Bounds from closed walks for the attractive Hubbard model on a chain with four-rings and four sites per cell at n = 1

Spin-½ electrons move on an infinite one-dimensional lattice with sites A, B, C and D in each cell. Each cell's bonds, with the far end's cell offset in brackets, are of four types:
  α: A–B, with t = 1
  β: C–D, with t = 1
  γ: A–B(1), B–A(1), with t = 1
  δ: B–D, with t = 1.5
Coordination numbers are 3 for A, 4 for B, 1 for C, and 2 for D.

  H = −Σ_bonds t T_ij + Σ_sites U d_i,

with T_ij = Σ_σ (c†_iσ c_jσ + h.c.), n_i = n_i↑ + n_i↓ and d_i = n_i↑ n_i↓. Here U = −8. There is n = 1 electron per site, and e is the ground-state energy per site. What do closed walks prove about e and ⟨d⟩?

Bounds are rounded outwards (lower ones down, upper ones up). Gaps come from the printed bounds, as does the percentage after “at least”, which is rounded down.

The Langer–Mattis bound. The lattice is bipartite, with A and D on one side and B and C on the other, so averaging over particle–hole conjugation makes every ⟨n_iσ⟩ = ½. Then b_iσ = (2n_i,−σ − 1)c_iσ has {b, b†} = 1 and ⟨{c, b†}⟩ = 0, so c and b obey Pauli's principle as two orbitals would. Since d = (c†b + b†c)/4 + n_σ/2, H is quadratic in them apart from U/4 per site, and a level ε of the hopping matrix gives the block [[ε, −1], [−1, 0]] for each spin. Filling the negative levels gives
  e ≥ −2 − avg √(ε² + 4),
where avg is the mean over that matrix's spectrum. The Fermi sea in a staggered potential ±Δ, averaged over its sign, has ⟨d_i⟩ = ¼ + m_i², m_i being its staggered shift of ⟨n_i↑⟩. With |U|m² ≥ 2Δm − Δ²/|U|,
  e ≤ −2 + Δ²/8 − avg √(ε² + Δ²).

At wave number k the levels solve ε⁴ − (6.25 + 4 cos k + 2 cos 2k)ε² + 3 + 4 cos k + 2 cos 2k = 0. Let w count the walks of j steps to each site, weighted by the product of their t. Then Σw², averaged over the start, is M_2j = avg ε^2j.
  From A, by j:
    1: 1 on B(−1), B, B(1). Σw² = 3.
    2: 3 on A; 2 on A(−1), A(1); 1.5 on D(−1), D, D(1); 1 on A(−2), A(2). Σw² = 25.75.
    3: 9.25 on B; 8.25 on B(−1), B(1); 3 on B(−2), B(2); 1.5 on C(−1), C, C(1); 1 on B(−3), B(3). Σw² = 248.4375.
    4: 25.75 on A; 20.5 on A(−1), A(1); 15.375 on D; 13.875 on D(−1), D(1); 12.25 on A(−2), A(2); 4.5 on D(−2), D(2); 4 on A(−3), A(3); 1.5 on D(−3), D(3); 1 on A(−4), A(4). Σw² ≈ 2504.1.
  From B, by j:
    1: 1.5 on D; 1 on A(−1), A, A(1). Σw² = 5.25.
    2: 5.25 on B; 2 on B(−1), B(1); 1.5 on C; 1 on B(−2), B(2). Σw² = 39.8125.
    3: 9.375 on D; 9.25 on A; 8.25 on A(−1), A(1); 3 on A(−2), D(−1), D(1), A(2); 1.5 on D(−2), D(2); 1 on A(−3), A(3). Σw² ≈ 352.08.
    4: 39.8125 on B; 25 on B(−1), B(1); 14.5 on B(−2), B(2); 9.375 on C; 4 on B(−3), B(3); 3 on C(−1), C(1); 1.5 on C(−2), C(2); 1 on B(−4), B(4). Σw² ≈ 3399.9.
  From C, by j:
    1: 1 on D. Σw² = 1.
    2: 1.5 on B; 1 on C. Σw² = 3.25.
    3: 3.25 on D; 1.5 on A(−1), A, A(1). Σw² = 17.3125.
    4: 9.375 on B; 3.25 on C; 3 on B(−1), B(1); 1.5 on B(−2), B(2). Σw² ≈ 120.95.
    5: 17.3125 on D; 15.375 on A; 13.875 on A(−1), A(1); 4.5 on A(−2), D(−1), D(1), A(2); 2.25 on D(−2), D(2); 1.5 on A(−3), A(3). Σw² ≈ 1016.8.
  From D, by j:
    1: 1.5 on B; 1 on C. Σw² = 3.25.
    2: 3.25 on D; 1.5 on A(−1), A, A(1). Σw² = 17.3125.
    3: 9.375 on B; 3.25 on C; 3 on B(−1), B(1); 1.5 on B(−2), B(2). Σw² ≈ 120.95.
    4: 17.3125 on D; 15.375 on A; 13.875 on A(−1), A(1); 4.5 on A(−2), D(−1), D(1), A(2); 2.25 on D(−2), D(2); 1.5 on A(−3), A(3). Σw² ≈ 1016.8.
Carried on to j = 6, this gives M_2 = (3 + 5.25 + 1 + 3.25)/4 = 3.125, M_4 = (25.75 + 39.8125 + 3.25 + 17.3125)/4 = 21.53125, M_6 = 23641/128, M_8 ≈ 1760.4, M_10 ≈ 17737 and M_12 ≈ 184230. Numbers marked ≈ are rounded from exact fractions, which the later steps use.

In x = ε², the square root has negative even derivatives and positive odd ones. So Gauss's quadrature overestimates its mean, and Radau's, with an extra node at x = 0, underestimates it.
  One Gauss node, at M_2: e ≥ −2 − √(3.125 + 4) ≥ −4.6693.
  One Radau node, at M_4/M_2 = 6.89 with weight M_2²/M_4 = 625/1378, and Δ = 3.7: −2 + 1.71125 − (753/1378) × 3.7 − (625/1378)√(6.89 + 13.69) gives e ≤ −4.3681.
More nodes are zeros of the orthogonal polynomials P_(j+1) = εP_j − a_j P_(j−1), with a_j = 3.125, 3.765, 19384/6275, ≈3.4447, ≈2.1666, ≈2.5366. An equation with ≈ has rounded coefficients, and the nodes solve the exact one. Each sum is of weight × square root, and its bound is certified from unrounded values.
  Gauss, to M_6: 1004x² − 10019x + 9692 = 0 at 1.08542 and 8.89366; 0.73879 × 2.25509 + 0.26121 × 3.59077 ≈ 2.60398, so e ≥ −4.6040.
  Radau, to M_8, Δ = 3.7: x² − 13.424x + 33.388 ≈ 0 at 3.29693 and 10.12689; 0.38845 × 3.70000 + 0.44921 × 4.12152 + 0.16234 × 4.88026 ≈ 4.08095, so e ≤ −4.3697.
  Gauss, to M_10: x³ − 15.59x² + 55.008x − 20.915 ≈ 0 at 0.43153, 4.58254 and 10.57630; 0.53730 × 2.10512 + 0.33377 × 2.92960 + 0.12893 × 3.81789 ≈ 2.60113, so e ≥ −4.6012.
  Radau, to M_12, Δ = 3.7: x³ − 18.127x² + 89.058x − 105.6 ≈ 0 at 1.74733, 5.61391 and 10.76570; 0.31152 × 3.70000 + 0.34285 × 3.92904 + 0.23197 × 4.39362 + 0.11366 × 4.94527 ≈ 4.08096, so e ≤ −4.3697.
Walks of 16, 24 or 32 steps give −4.6011 ≤ e ≤ −4.3697, in <0.1 s. By Radau's rule the lower formula is at most −4.6010.

Anderson's bound instead spreads one cell of H − μN over equivalent terms of an operator h on the sites A0 A1 B1 C1 D1 A2, numbered from 1, and takes its lowest level over all particle numbers. Sites are named by position, so B1 is site B of cell 1. The best weights, at μ = −4, round to
  h = −T_23 − T_45 − 2(T_13 + T_36)/2 − 1.5 T_35 − 5.33(d_1 + d_6)/2 − 2.67 d_2 − 8 d_3 − 8 d_4 − 8 d_5 + 2.67(n_1 + n_6)/2 + 1.33 n_2 + 4 n_3 + 4 n_4 + 4 n_5.
With 0, 1, 2, … electrons the lowest levels are about 0.00, 0.33, −1.96, −0.88, −2.288, −1.30, −2.288, −1.30, −2.288, −0.88, −1.96, 0.33, 0.00. The proved minimum gives e ≥ [−2.2883 − 4 × 4]/4 ≥ −4.5721.
Below, U varies, and the best bounds' gap is relative to U/2 minus the upper bound.
U | Langer–Mattis | cluster | upper bound | gap
−2 | −2.0911 | −2.1750 | −1.9681 | 13%
−4 | −2.8680 | −2.9008 | −2.6512 | 33%
−8 | −4.6011 | −4.5721 | −4.3697 | 55%
−16 | −8.3570 | −8.3071 | −8.1925 | 60%
−32 | −16.1904 | −16.1553 | −16.0972 | 60%
The cluster is better at U = −8, −16 and −32. At large |U| the two formulas tend to U/2 − 6.25/|U| and U/2 − 3.125/|U|.

At U = −8, a matrix-product state of bond dimension 100 improves the upper bound to −4.4542, so at least 36% of the gap between the two 32-step bounds lies on the upper side. Thus −4.5721 ≤ e ≤ −4.4542. The lower bound comes from the cluster, as worked above. Since e is concave in U with slope ⟨d⟩, the chord to U = −4 gives ⟨d⟩ ≥ (−2.8680 + 4.4542)/4 ≥ 0.396, and that to U = −16 gives ⟨d⟩ ≤ (−4.4542 + 8.3071)/8 ≤ 0.482. Uncertified, the lower formula's slope is 0.452, and the best trial state has 0.453.